A rotor, row by row in Fourier space

(a) A particle on a ring has H = p² + V on 2π-periodic functions, with p = −i d/dθ and V = −10 cos θ − (1/2) cos 2θ. Enclose its lowest energy E₀.
(b) As in (a), with V = −10 cos θ − 2 cos 2θ.
(c) As in (a), with V = −10 cos θ − 4 cos 2θ.

Bounds are rounded outwards (lower ones down, upper ones up). Gaps and percentages come from the rounded numbers as printed.

(a) On e^(inθ), H has the diagonal dₙ = n², with −5 at distance 1 and −1/4 at distance 2. For weights wₙ > 0, 2|ab| ≤ ta² + b²/t with t = wₘ/wₙ on each link shows that H ≥ E if (dₙ − E)wₙ ≥ Σ|Hₙₘ|wₘ, summed over m ≠ n, in every row. Start from w = 1 and raise the weights to the least integers that work.

For E = −17/2 the weights are 2, 5, 9, 11, 9, 5, 2 at n = −3, …, 3, and by symmetry half the rows suffice:
  n = 0: (17/2)·11 = 187/2 ≥ 5(9 + 9) + (1/4)(5 + 5) = 185/2
  n = 1: (19/2)·9 = 171/2 ≥ 5(11 + 5) + (1/4)(9 + 2) = 331/4
  n = 2: (25/2)·5 = 125/2 ≥ 5(9 + 2) + (1/4)(11 + 1) = 58
  n = 3: (35/2)·2 = 35 ≥ 5(5 + 1) + (1/4)(9 + 1) = 65/2
Further out w = 1, the left side is at least 49/2 and the right at most 33/2. So E₀ ≥ −17/2 = −8.5.

For E = −41/5 the weights are 2, 7, 20, 39, 49, 39, 20, 7, 2 at n = −4, …, 4, and by symmetry half the rows suffice:
  n = 0: (41/5)·49 = 2009/5 ≥ 5(39 + 39) + (1/4)(20 + 20) = 400
  n = 1: (46/5)·39 = 1794/5 ≥ 5(49 + 20) + (1/4)(39 + 7) = 713/2
  n = 2: (61/5)·20 = 244 ≥ 5(39 + 7) + (1/4)(49 + 2) = 971/4
  n = 3: (86/5)·7 = 602/5 ≥ 5(20 + 2) + (1/4)(39 + 1) = 120
  n = 4: (121/5)·2 = 242/5 ≥ 5(7 + 1) + (1/4)(20 + 1) = 181/4
Further out w = 1, the left side is at least 166/5 and the right at most 17. So E₀ ≥ −41/5 = −8.2.

The amplitudes 1, 3, 7, 14, 18, 14, 7, 3, 1 from n = −4 give E₀ ≤ [16 + 81 + 196 + 196 + 196 + 196 + 81 + 16 − 10(3 + 21 + 98 + 252 + 252 + 98 + 21 + 3) − (1/2)(7 + 42 + 126 + 196 + 126 + 42 + 7)]/(1 + 9 + 49 + 196 + 324 + 196 + 49 + 9 + 1) = −6775/834 < −8.123.

So −8.200 ≤ E₀ ≤ −8.123, a gap of 3.3% of the zero-point energy (2.35). Numerically (uncertified) E₀ ≈ −8.1452. On the same scale the lower bounds −8.500 and −8.200 miss it by 15% and 2.3%, and the upper by 0.94%.

(b) On e^(inθ), H has the diagonal dₙ = n², with −5 at distance 1 and −1 at distance 2.

For E = −19/2 the weights are 2, 3, 6, 10, 12, 10, 6, 3, 2 at n = −4, …, 4, and by symmetry half the rows suffice:
  n = 0: (19/2)·12 = 114 ≥ 5(10 + 10) + (6 + 6) = 112
  n = 1: (21/2)·10 = 105 ≥ 5(12 + 6) + (10 + 3) = 103
  n = 2: (27/2)·6 = 81 ≥ 5(10 + 3) + (12 + 2) = 79
  n = 3: (37/2)·3 = 111/2 ≥ 5(6 + 2) + (10 + 1) = 51
  n = 4: (51/2)·2 = 51 ≥ 5(3 + 1) + (6 + 1) = 27
Further out w = 1, the left side is at least 69/2 and the right at most 19. So E₀ ≥ −19/2 = −9.5.

For E = −37/4 the weights are 2, 5, 11, 19, 23, 19, 11, 5, 2 at n = −4, …, 4, and by symmetry half the rows suffice:
  n = 0: (37/4)·23 = 851/4 ≥ 5(19 + 19) + (11 + 11) = 212
  n = 1: (41/4)·19 = 779/4 ≥ 5(23 + 11) + (19 + 5) = 194
  n = 2: (53/4)·11 = 583/4 ≥ 5(19 + 5) + (23 + 2) = 145
  n = 3: (73/4)·5 = 365/4 ≥ 5(11 + 2) + (19 + 1) = 85
  n = 4: (101/4)·2 = 101/2 ≥ 5(5 + 1) + (11 + 1) = 42
Further out w = 1, the left side is at least 137/4 and the right at most 21. So E₀ ≥ −37/4 = −9.25.

The amplitudes 1, 3, 7, 12, 14, 12, 7, 3, 1 from n = −4 give E₀ ≤ [16 + 81 + 196 + 144 + 144 + 196 + 81 + 16 − 10(3 + 21 + 84 + 168 + 168 + 84 + 21 + 3) − 2(7 + 36 + 98 + 144 + 98 + 36 + 7)]/(1 + 9 + 49 + 144 + 196 + 144 + 49 + 9 + 1) = −2749/301 < −9.132.

So −9.250 ≤ E₀ ≤ −9.132, a gap of 4.1% of the zero-point energy (2.85). Numerically (uncertified) E₀ ≈ −9.1492. On the same scale the lower bounds −9.500 and −9.250 miss it by 12% and 3.5%, and the upper by 0.60%.

(c) On e^(inθ), H has the diagonal dₙ = n², with −5 at distance 1 and −2 at distance 2.

For E = −11 the weights are 2, 4, 6, 7, 6, 4, 2 at n = −3, …, 3, and by symmetry half the rows suffice:
  n = 0: 11·7 = 77 ≥ 5(6 + 6) + 2(4 + 4) = 76
  n = 1: 12·6 = 72 ≥ 5(7 + 4) + 2(6 + 2) = 71
  n = 2: 15·4 = 60 ≥ 5(6 + 2) + 2(7 + 1) = 56
  n = 3: 20·2 = 40 ≥ 5(4 + 1) + 2(6 + 1) = 39
Further out w = 1, the left side is at least 27 and the right at most 25. So E₀ ≥ −11.

For E = −32/3 the weights are 2, 5, 12, 25, 40, 47, 40, 25, 12, 5, 2 at n = −5, …, 5, and by symmetry half the rows suffice:
  n = 0: (32/3)·47 = 1504/3 ≥ 5(40 + 40) + 2(25 + 25) = 500
  n = 1: (35/3)·40 = 1400/3 ≥ 5(47 + 25) + 2(40 + 12) = 464
  n = 2: (44/3)·25 = 1100/3 ≥ 5(40 + 12) + 2(47 + 5) = 364
  n = 3: (59/3)·12 = 236 ≥ 5(25 + 5) + 2(40 + 2) = 234
  n = 4: (80/3)·5 = 400/3 ≥ 5(12 + 2) + 2(25 + 1) = 122
  n = 5: (107/3)·2 = 214/3 ≥ 5(5 + 1) + 2(12 + 1) = 56
Further out w = 1, the left side is at least 140/3 and the right at most 27. So E₀ ≥ −32/3 > −10.667.

The amplitudes 1, 3, 6, 10, 12, 10, 6, 3, 1 from n = −4 give E₀ ≤ [16 + 81 + 144 + 100 + 100 + 144 + 81 + 16 − 10(3 + 18 + 60 + 120 + 120 + 60 + 18 + 3) − 4(6 + 30 + 72 + 100 + 72 + 30 + 6)]/(1 + 9 + 36 + 100 + 144 + 100 + 36 + 9 + 1) = −2301/218 < −10.555.

So −10.667 ≤ E₀ ≤ −10.555, a gap of 3.3% of the zero-point energy (3.42). Numerically (uncertified) E₀ ≈ −10.5786. On the same scale the lower bounds −11.000 and −10.667 miss it by 12% and 2.6%, and the upper by 0.69%.